H₇⁶⁺ as a centred hexagon, lowest π state: a lower bound from the local energy of a combination of Slater functions

An electron moves around these fixed nuclei, with positions (x, y, z) in bohr:
  1: charge 1 at (0, 0, 0)
  2: charge 1 at (1.4, 0, 0)
  3: charge 1 at (0.7, 1.21, 0)
  4: charge 1 at (−0.7, 1.21, 0)
  5: charge 1 at (−1.4, 0, 0)
  6: charge 1 at (−0.7, −1.21, 0)
  7: charge 1 at (0.7, −1.21, 0)
E is the lowest level that is odd in z. In atomic units, without the constant repulsion between the nuclei, H = −∇²/2 + V, where V is the sum over the nuclei of −(charge)/(distance from the nucleus). The lowest such state is χ = z times a positive function, as it has no nodes beyond those that its symmetry forces. Since ∇²χ = 0, ∇²(χf) = χΔf, where Δf = ∇²f + 2∇χ·∇f/χ.
A variational calculation with many Gaussians gives E ≈ −2.8517 (computed). The task is to prove a lower bound without a basis set.

Terms that are alike share a coefficient, and are written as sums:
  Σ is over all the nuclei
  Σ_A is over nucleus 1
  Σ_B is over nuclei 2, 3, 4, 5, 6 and 7
  Σ_K is over the pairs (1, 2), (1, 3), (1, 4), (1, 5), (1, 6) and (1, 7), 1.4 apart
  Σ_L is over the pairs (2, 3), (2, 7), (3, 4), (4, 5), (5, 6) and (6, 7), 1.4 apart
  Σ_T is over the triples (1, 2, 3), (1, 2, 7), (1, 3, 4), (1, 4, 5), (1, 5, 6) and (1, 6, 7)
Inside a sum, a, b and d are the electron's distances from the first, second and third nucleus. So |∇a| = 1 and Δa = 4/a, and c = ∇a·∇b is the cosine of the angle between the directions to the two nuclei. Also r² = x² + y² + z².

For a positive function P, which may have cusps but no kink across a surface, the local energy of φ = χP is
  W = Hφ/φ = V − ΔP/(2P).
For any state ψ of this symmetry, integration by parts gives ⟨ψ|H − W|ψ⟩ = ∫|∇ψ − ψ∇φ/φ|²/2 ≥ 0, so E ≥ inf W (Barta's inequality). If P is a linear combination of fixed functions, W ≥ a given bound is one linear constraint on the coefficients for each point, so the best bound comes from linear programs, and needs no integrals. Only a few constraints are active. Adding a multiple of f to P changes W at the rate ((V − W)f − Δf/2)/P. The sum of these rates, weighted by the active constraints' Lagrange multipliers, is the rate at which the best bound starts to change, so it gives the coefficient's sign. The exception is an f that outgrows P far away, as a negative coefficient would then make P negative. Limits are for ε → 0⁺. Where W diverges, the constraint is that its leading coefficient is not negative, and the rates are those of that coefficient. The rates use the printed coefficients. Multipliers and optimized values are only computed. The multipliers add up to 1, apart from those where W diverges, and negligible ones are left out. “Proved” means that P > 0 and W ≥ the bound were verified for all configurations by interval arithmetic on boxes, with 1/r as a coordinate far away, and with each pole bounded through its coefficient. Proved bounds are rounded down, and the gaps and their percentages come from the bounds and E as printed.

Far away, W tends to −k²/2 if P falls off as exp(−kr), so the bound can only approach E if k ≤ √(−2E) ≈ 2.39. Start with equal orbitals on all the nuclei, P = Σ(exp(−2.2a)). At a nucleus, W has a pole with coefficient 4.4/P minus the charge. For one nucleus of each kind:
  nucleus 1: P ≈ 1.277, coefficient 2.446
  nucleus 2: P ≈ 1.150, coefficient 2.826
No pole is negative, and E ≥ −3.61 is proved, which leaves a gap of 0.76 to the computed E. W is lowest at (0, 0, 1.3), 1.3 from nucleus 1, which is constraint (1).

Each new term comes from a scan of simple ones, with exponents and constants sized from the variational calculation. Every candidate in turn is added, with all the coefficients roughly optimized, and is set aside if that fails or makes them very large. One of the rest is picked by how close its bound comes to the computed E, with a penalty for a long formula. The other candidates shown are sampled afterwards, favouring those that gain, but leaving out any that beat it or nearly tie. Pairs of the candidates shown are tried too, though some may be skipped. A pair is kept only if it looks clearly better than those tried that include the term picked and have no tiny coefficient. The search also tries dropping a term that it added earlier. These tries are reported only when they are adopted.

Round 1. About 70 candidates are tried for a term βf, including these:
  f = Σ_K(exp(−2.2a)/(5 + b)), Δf = Σ_K((−8.8/(a(5 + b)) + 4.84/(5 + b) − 4/(b(5 + b)²) + 4.4c/(5 + b)² + 2/(5 + b)³) exp(−2.2a)).
  f = Σ_A(a exp(−2.2a)), Δf = Σ_A((4/a − 13.2 + 4.84a) exp(−2.2a)). It outgrows P far away, so β ≥ 0.
  f = Σ_L((a² − b²) exp(−4a) + (b² − a²) exp(−4b)), Δf = Σ_L((−32a + 16b²/a + 16a² − 16b² + 16bc) exp(−4a) + (16a²/b − 32b − 16a² + 16ac + 16b²) exp(−4b)).
  f = Σ_L(exp(−2.2b)/(5 + a) + exp(−2.2a)/(5 + b)), Δf = Σ_L((−8.8/(a(5 + b)) + 4.84/(5 + b) − 4/(b(5 + b)²) + 4.4c/(5 + b)² + 2/(5 + b)³) exp(−2.2a) + (−8.8/(b(5 + a)) + 4.84/(5 + a) − 4/(a(5 + a)²) + 4.4c/(5 + a)² + 2/(5 + a)³) exp(−2.2b)).
With all the coefficients optimized again:
  f | rate at (1) | best β | bound
  Σ_K(exp(−2.2a)/(5 + b)) | 0.19 | 5.5 | −3.41
  Σ_A(a exp(−2.2a)) | 0.59 | 1.6 | −3.24
  Σ_L((a² − b²) exp(−4a) + (b² − a²) exp(−4b)) | 0.16 | 0.12 | −3.59
  Σ_L(exp(−2.2b)/(5 + a) + exp(−2.2a)/(5 + b)) | −0.092 | −1.8 | −3.41
Keep Σ_A(a exp(−2.2a)), so that P = Σ(exp(−2.2a)) + β Σ_A(a exp(−2.2a)).
With β = 1.5, E ≥ −3.25 is proved, which leaves a gap of 0.40.
At the optimum, the active constraints are:
  (1) (0.67, 0.39, 0.49), 0.92 from nucleus 1: multiplier 1
  (2) (ε, 0, 0), on nucleus 1: the coefficient of 1/ε in W, multiplier 0.042

Round 2. About 70 candidates are tried for a term γf, including these:
  f = Σ_L((a + b) exp(−1.1a − 1.1b)), Δf = Σ_L((4/a − 4.4(a + b)/a + 4/b − 4.4(a + b)/b − 4.4(1 + c) + 2.42(1 + c)(a + b)) exp(−1.1a − 1.1b)).
  f = Σ_K((b − a) exp(−2.2b)), Δf = Σ_K((−4/a + 4/b − 13.2 + 8.8a/b − 4.84a + 4.84b + 4.4c) exp(−2.2b)).
  f = Σ_K(exp(−1.1a − 1.1b)), Δf = Σ_K((−4.4/a − 4.4/b + 2.42(1 + c)) exp(−1.1a − 1.1b)).
  f = Σ_K(exp(−0.44a − 1.76b)), Δf = Σ_K((−1.76/a − 7.04/b + 0.1936(17 + 8c)) exp(−0.44a − 1.76b)).
  f = Σ_K((a − b)² exp(−1.1a − 1.1b)), Δf = Σ_K((8(a − b)/a − 4.4(a − b)²/a − 8(a − b)/b − 4.4(a − b)²/b + 4(1 − c) + 2.42(1 + c)(a − b)²) exp(−1.1a − 1.1b)).
  f = Σ_K(exp(−2.2a − 1.1b)), Δf = Σ_K((−8.8/a − 4.4/b + 1.21(5 + 4c)) exp(−2.2a − 1.1b)).
  f = Σ_K((a − b) exp(−2.2a)), Δf = Σ_K((4/a − 4/b − 13.2 + 8.8b/a + 4.84a − 4.84b + 4.4c) exp(−2.2a)).
With all the coefficients optimized again:
  f | rates at (1), (2) | weighted sum | best γ | bound
  Σ_L((a + b) exp(−1.1a − 1.1b)) | −0.36, −0.66 | −0.39 | −0.035 | −3.23
  Σ_K((b − a) exp(−2.2b)) | 0.99, 0.10 | 0.99 | 0.44 | −3.03
  Σ_K(exp(−1.1a − 1.1b)) | 0.50, 1.1 | 0.55 | 7.3 | −3.04
  Σ_K(exp(−0.44a − 1.76b)) | 0.20, −0.087 | 0.20 | 0.26 | −3.22
  Σ_K((a − b)² exp(−1.1a − 1.1b)) | −0.65, 7.8 | −0.32 | −0.039 | −3.24
  Σ_K(exp(−2.2a − 1.1b)) | 0.26, 3.3 | 0.40 | 0.94 | −3.16
  Σ_K((a − b) exp(−2.2a)) | 0.28, −31 | −1.0 | −0.016 | −3.23
Keep Σ_K((b − a) exp(−2.2b)), so that P = Σ(exp(−2.2a)) + β Σ_A(a exp(−2.2a)) + γ Σ_K((b − a) exp(−2.2b)).
With γ = 0.44 and β = 1.58, E ≥ −3.027 is proved, which leaves a gap of 0.18.
At the optimum, the active constraints are:
  (1) (0.6, 0.3, 1.3), 1.5 from nucleus 1: multiplier 0.95
  (2) (2.3, 0, 0), 0.90 from nucleus 2: multiplier 0.05
  (3) (ε, 0, 0), on nucleus 1: the coefficient of 1/ε in W, multiplier 0.066

Round 3. So far k = 2.2. Try other values in P = Σ(exp(−ka)) + β Σ_A(a exp(−ka)) + γ Σ_K((b − a) exp(−kb)), optimizing the coefficients for each:
  k = 1.7: −3.192
  k = 1.9: −3.062
  k = 2: −3.015
  k = 2.2: −3.025
  k = 2.3: −3.080
Keep k = 2, so that P = Σ(exp(−2a)) + β Σ_A(a exp(−2a)) + γ Σ_K((b − a) exp(−2b)).
With γ = 0.42 and β = 1.36, E ≥ −3.016 is proved, which leaves a gap of 0.16.

Round 4. About 70 candidates are tried for a term δf, including these:
  f = Σ_B(a exp(−2a)), Δf = Σ_B((4/a − 12 + 4a) exp(−2a)).
  f = Σ_K(exp(−2a)/(5 + b)), Δf = Σ_K((−8/(a(5 + b)) + 4/(5 + b) − 4/(b(5 + b)²) + 4c/(5 + b)² + 2/(5 + b)³) exp(−2a)).
  f = Σ_A(exp(−2a)), Δf = Σ_A((4 − 8/a) exp(−2a)).
  f = Σ_K((a + b)² exp(−a − b)), Δf = Σ_K((8(a + b)/a − 4(a + b)²/a + 8(a + b)/b − 4(a + b)²/b + 4(1 + c) − 8(1 + c)(a + b) + 2(1 + c)(a + b)²) exp(−a − b)). It outgrows P far away, so δ ≥ 0.
  f = Σ_K(exp(−a − b)), Δf = Σ_K((−4/a − 4/b + 2 + 2c) exp(−a − b)).
  f = Σ_L(exp(−a − b)), Δf = Σ_L((−4/a − 4/b + 2 + 2c) exp(−a − b)).
With all the coefficients optimized again:
  f | best δ | bound
  Σ_B(a exp(−2a)) | −0.055 | −3.000
  Σ_K(exp(−2a)/(5 + b)) | 0.29 | −3.000
  Σ_A(exp(−2a)) | 0.23 | −3.001
  Σ_K((a + b)² exp(−a − b)) | no gain (meaning under about 1% of what is left to gain)
  Σ_K(exp(−a − b)) | 1.6 | −2.963
  Σ_L(exp(−a − b)) | −0.21 | −2.995
Keep Σ_K(exp(−a − b)), so that P = Σ(exp(−2a)) + β Σ_A(a exp(−2a)) + γ Σ_K((b − a) exp(−2b)) + δ Σ_K(exp(−a − b)).
With δ = 1.6, γ = 0.4 and β = 2.5, E ≥ −2.966 is proved, which leaves a gap of 0.11.

Round 5. About 70 candidates are tried for a term ηf, including these:
  f = Σ_A(a exp(−4a)), Δf = Σ_A((4/a − 24 + 16a) exp(−4a)).
  f = Σ_K(a exp(−2b)), Δf = Σ_K((4/a − 8a/b + 4a − 4c) exp(−2b)).
  f = Σ_T(exp(−0.67a − 0.67b − 0.67d)).
  f = Σ_K(ab exp(−a − b)), Δf = Σ_K((4a/b + 4b/a − 6a − 6b + 2c + 2ab − 2ac − 2bc + 2abc) exp(−a − b)). It outgrows P far away, so η ≥ 0.
With all the coefficients optimized again:
  f | best η | bound
  Σ_A(a exp(−4a)) | −5.0 | −2.930
  Σ_K(a exp(−2b)) | −0.065 | −2.962
  Σ_T(exp(−0.67a − 0.67b − 0.67d)) | 20 | −2.942
  Σ_K(ab exp(−a − b)) | no gain
Keep Σ_A(a exp(−4a)), so that P = Σ(exp(−2a)) + β Σ_A(a exp(−2a)) + γ Σ_K((b − a) exp(−2b)) + δ Σ_K(exp(−a − b)) + η Σ_A(a exp(−4a)).
With η = −5, δ = 2.4, γ = 0.37 and β = 2.5, E ≥ −2.932 is proved, which leaves a gap of 0.080.
At the optimum, the active constraints are:
  (1) (0.7, 0.4, 1), 1.3 from nuclei 1, 2 and 3: multiplier 0.62
  (2) (1.5, 0.8, 0), 0.81 from nucleus 2: multiplier 0.23
  (3) (0, 0, 0.74), 0.74 from nucleus 1: multiplier 0.15

Round 6. About 70 candidates are tried for a term ζf, including these:
  f = Σ_K(b² exp(−2a)), Δf = Σ_K((10 − 8b²/a + 4b² − 8bc) exp(−2a)). It outgrows P far away, so ζ ≥ 0.
  f = Σ_K(exp(−a − b)/(a + b)), Δf = Σ_K((−4/(a(a + b)) − 4/(b(a + b)) + 2(1 + c)/(a + b) − 4/(a(a + b)²) − 4/(b(a + b)²) + 4(1 + c)/(a + b)² + 4(1 + c)/(a + b)³) exp(−a − b)).
  f = Σ_A(exp(−2a)/(1 + a)), Δf = Σ_A((−8/(a(1 + a)) + 4/(1 + a) − 4/(a(1 + a)²) + 4/(1 + a)² + 2/(1 + a)³) exp(−2a)).
  f = Σ_K(exp(−2a − 2b)), Δf = Σ_K((−8/a − 8/b + 8 + 8c) exp(−2a − 2b)).
With all the coefficients optimized again:
  f | rates at (1), (2), (3) | weighted sum | best ζ | bound
  Σ_K(b² exp(−2a)) | −0.21, −0.87, 0.59 | −0.24 | no gain
  Σ_K(exp(−a − b)/(a + b)) | −0.033, −0.027, 0.021 | −0.024 | −1.2 | −2.910
  Σ_A(exp(−2a)/(1 + a)) | −0.016, −0.021, 0.075 | −0.0035 | −0.72 | −2.929
  Σ_K(exp(−2a − 2b)) | −0.019, −0.015, −0.0040 | −0.016 | −2.1 | −2.904
Keep Σ_K(exp(−2a − 2b)), so that P = Σ(exp(−2a)) + β Σ_A(a exp(−2a)) + γ Σ_K((b − a) exp(−2b)) + δ Σ_K(exp(−a − b)) + η Σ_A(a exp(−4a)) + ζ Σ_K(exp(−2a − 2b)).
With ζ = −2, η = −5, δ = 3, γ = 0.39 and β = 1.84, E ≥ −2.906 is proved, which leaves a gap of 0.054.

In all, P = Σ(exp(−2a)) + 1.84 Σ_A(a exp(−2a)) + 0.39 Σ_K((b − a) exp(−2b)) + 3 Σ_K(exp(−a − b)) − 5 Σ_A(a exp(−4a)) − 2 Σ_K(exp(−2a − 2b))
gives E ≥ −2.906. The gap is 1.9% of the binding energy, −E.